How much do the electrons of Tb³⁶⁺ repel?

Tb³⁶⁺ (copper-like terbium) has 29 electrons and a fixed nucleus, with H = Σᵢ(−½∇ᵢ² − 65/rᵢ) + W (continuum, nonrelativistic, atomic units), where W sums 1/rᵢⱼ over 406 pairs. Bound ⟨W⟩ and ⟨Σ1/rᵢ⟩ in an exact ground state, of energy E.

Bounds are rounded outwards (lower ones down, upper ones up). The gap and percentages come from the printed numbers.

The Hartree–Fock determinant [Ar] 3d¹⁰ 4s ²S gives E ≤ −10471. So for any number t, a lower bound L on H + tW gives, in the ground state, t⟨W⟩ ≥ L − E ≥ L + 10471. Smearing the 29 electrons to Gaussians of width s lowers their repulsion, and their difference from a screening charge (charges q shaped like exp(−r²/a²)) has a positive Coulomb energy. Dropping that square gives Onsager's inequality W ≥ Σᵢu(rᵢ) − D, with u(r) = maxₛ[Σq erf(r/√(a² + s²))/r − 1/(√(2π)s)] and D = ΣΣqq′/√(π(a² + a′²)). That leaves independent electrons, whose lowest levels we add up. At t = 0, (q, a) = (1.6, 0.022), (5.8, 0.064), (15.6, 0.17), (6, 0.31) gives D ≤ 2212.27 (the unrounded sum of self-energies near 46.4, 210, 571, 46.3 and cross terms near 155, 164, 34.9, 562, 124, 299). At a few radii, with one term for each Gaussian and the smeared electron's self-energy last, adding the terms as rounded:

r | best s | u(r) | screened charge 65 − ru
0.01 | 0.016 | 63 + 98 + 103 + 22 − 25 = 261 | 62.4
0.02 | 0.018 | 54 + 96 + 103 + 22 − 22 = 253 | 59.9
0.05 | 0.027 | 30.6 + 80.2 + 99.5 + 21.6 − 14.8 = 217.1 | 54.1
0.1 | 0.042 | 16.0 + 54.2 + 90.6 + 20.9 − 9.5 = 172.2 | 47.8
0.2 | 0.071 | 8.0 + 28.9 + 68.3 + 18.8 − 5.6 = 118.4 | 41.3
0.5 | 0.20 | 3.20 + 11.59 + 30.98 + 11.34 − 1.99 = 55.12 | 37.4
1 | 0.45 | 1.60 + 5.79 + 15.55 + 5.94 − 0.89 = 27.99 | 37.0

Lower bounds on the filled levels of −½∇² − 65/r + u are 1s² −1864.87, 2s² −348.29, 2p⁶ −335.96, 3s² −118.41, 3p⁶ −112.79, 3d¹⁰ −102.21, 4s −57.92, so E ≥ −8435.66 − 2212.27 ≥ −10648. That gap, 177 or 1.7% of the upper bound's size, gets divided by t, so t can't be small, while a large t distorts the atom.

The ground state's kinetic energy is |E| (virial theorem), so rescaling it gives the sharper 2|E| − t⟨W⟩ ≤ 2√(|E||L|). As |E| − √(|E||L|) grows with |E| here, 10471 may stand for |E|. The table shows both versions.

t | L | ⟨W⟩, plain | ⟨W⟩, rescaled
−1 | −12808 | ≤ 2337 | ≤ 2220
−0.95 | −12691 | ≤ 2337 | ≤ 2225
−0.7 | −12120 | ≤ 2356 | ≤ 2270
−0.5 | −11680 | ≤ 2418 | ≤ 2352
−0.2 | −11049 | ≤ 2890 | ≤ 2852
0.2 | −10264 | ≥ 1035 | ≥ 1040
0.5 | −9718 | ≥ 1506 | ≥ 1534
0.7 | −9375 | ≥ 1565 | ≥ 1608
1 | −8895 | ≥ 1576 | ≥ 1640
1.5 | −8204 | ≥ 1511 | ≥ 1603
2 | −7708 | ≥ 1381 | ≥ 1487

At t = −1, the repulsion is gone, and L = −65²(2/2 + 8/8 + 18/18 + 1/32). Hence ⟨W⟩ ≤ 2(10471 − √(10471 × 12808))/(−1) ≤ 2220.

At t = 1, with u and D multiplied by 2, (q, a) = (1.8, 0.024), (6.2, 0.072), (13.4, 0.22), (7.4, 0.43) gives 2D ≤ 3444.89 (the unrounded sum of self-energies near 108, 426, 651, 102 and cross terms near 332, 246, 69.8, 810, 237, 463) and, per electron, the lower bounds 1s² −1687.71, 2s² −222.63, 2p⁶ −202.39, 3s² −36.40, 3p⁶ −29.12, 3d¹⁰ −15.76, 4s −9.02, so H + tW ≥ −5449.16 − 3444.89 ≥ −8895. Hence ⟨W⟩ ≥ 2(10471 − √(10471 × 8895))/1 ≥ 1640.

So 1640 ≤ ⟨W⟩ ≤ 2220, around the determinant's 2110. The width is 27% of that value and 3.3 times the energy gap, and rescaling removed 24% of the plain interval. The virial theorem also gives 65⟨Σ1/rᵢ⟩ = ⟨W⟩ + 2|E|, so ⟨Σ1/rᵢ⟩ is between (1640 + 20942)/65 ≥ 347.4 and (2220 + 21296)/65 ≤ 361.8. The determinant has 2 × 64.47 + 2 × 15.06 + 6 × 15.06 + 2 × 5.81 + 6 × 5.74 + 10 × 5.64 + 1 × 2.86 ≈ 354.7, subshell by subshell. The ratio of repulsion to nuclear attraction, ⟨W⟩/(⟨W⟩ + 2|E|), lies between 0.071 and 0.096.